Smearing bounds for a quantum plasma of two species

Point charges Z fill space on a rigid background of charge density −3/(4πr_s³), with Coulomb forces, in Hartree units. We bound the ground-state energy per particle, ε, at r_s = 0.05, 0.6, 4 and 6.

Species | Fixed share | Z | Mass | Statistics
A | 0.2 | 2 | 1 | Fermi, four flavours
B | 0.8 | 5 | 2 | Fermi, one flavour

Bounds are rounded outwards (lower ones down, upper ones up) unless marked ≈, and each species' trial energy is rounded up. Gaps come from the printed numbers.

Following Lieb and Narnhofer, smear each charge over a radius R, with a share Q(y) of it within yR. By Newton's theorem that lowers the repulsion, and with the self-energies Z²α/R added the electrostatic energy is positive. Here α = (1 + ∫₀¹Q²/y² dy)/2. The background costs ZβR²/(2r_s³) more, with β = ∫₀¹y² dQ. The best R = r_s∛(Zα/β) bounds the potential energy by −cZ^(5/3)/r_s, where c = (3/2)∛(α²β).

(a) The density ∝ y³(1 − y²) has Q = 4y⁶ − 3y⁸, so Q²/y² = 16y¹⁰ − 24y¹² + 9y¹⁴. Then 2α = 1 + 16/11 − 24/13 + 3/5 = 864/715, and β = 3 − 12/5 = 3/5. So ∛(α/β) = 1.002 and c ≤ 0.9042.

(b) The density ∝ y³(1 + 4y²) has Q = (1/4)y⁶ + (3/4)y⁸, so Q²/y² = (1/16)y¹⁰ + (3/8)y¹² + (9/16)y¹⁴. Then 2α = 1 + 1/176 + 3/104 + 3/80 = 1533/1430, and β = 3/16 + 3/5 = 63/80. So ∛(α/β) = 0.8796 and c ≤ 0.9141.

(c) The density ∝ y²(1 + 3y²) has Q = (7/22)y⁵ + (15/22)y⁷, so Q²/y² = (49/484)y⁸ + (105/242)y¹⁰ + (225/484)y¹². Then 2α = 1 + 49/4356 + 105/2662 + 225/6292 = 169190/155727, and β = 5/22 + 35/66 = 25/33. So ∛(α/β) = 0.8951 and c ≤ 0.9104.

The uniform ball has α = β = 3/5 and c = 9/10, the best of these. Here ⟨Z^(5/3)⟩ = 0.2 × 3.1748 + 0.8 × 14.620 = 12.331, which one radius for all would raise to ∛(⟨Z²⟩²⟨Z⟩) = ∛(20.8² × 4.4) = 12.393. Ideal Fermi seas bound the kinetic energy by (0.2 × 0.088656 + 0.8 × 0.28146)/r_s² ≈ 0.24290/r_s². From above, fermions take the best of a Fermi sea, a polarized one and a polarized determinant of Gaussians on a bcc lattice. The species are either mixed but independent, or apart in neutral domains, and the table has each one's energy per particle.

r_s | 0.05 | 0.6 | 4 | 6
ε ≥, uniform balls of one radius | −126.0 | −17.92 | −2.774 | −1.853
ε ≥, (a) | −125.9 | −17.91 | −2.773 | −1.852
ε ≥, (b) | −128.3 | −18.12 | −2.803 | −1.872
ε ≥, (c) | −127.4 | −18.04 | −2.792 | −1.865
ε ≥, uniform balls with R ∝ ∛Z | −124.8 | −17.83 | −2.760 | −1.843
A mixed | 25.1 (sea) | −0.75 (polarized) | −0.239 (crystal) | −0.169 (crystal)
B mixed | −50.9 (sea) | −16.25 (crystal) | −2.889 (crystal) | −1.960 (crystal)
ε ≤, mixed | −35.7 | −13.15 | −2.359 | −1.601
A apart | 152.4 (sea) | −0.70 (sea) | −0.446 (crystal) | −0.329 (crystal)
B apart | −48.8 (sea) | −16.71 (crystal) | −2.978 (crystal) | −2.021 (crystal)
ε ≤, apart | −8.5 | −13.50 | −2.471 | −1.682
best gap/(0.9⟨Z^(5/3)⟩/r_s) | 40% | 23% | 10% | 8.7%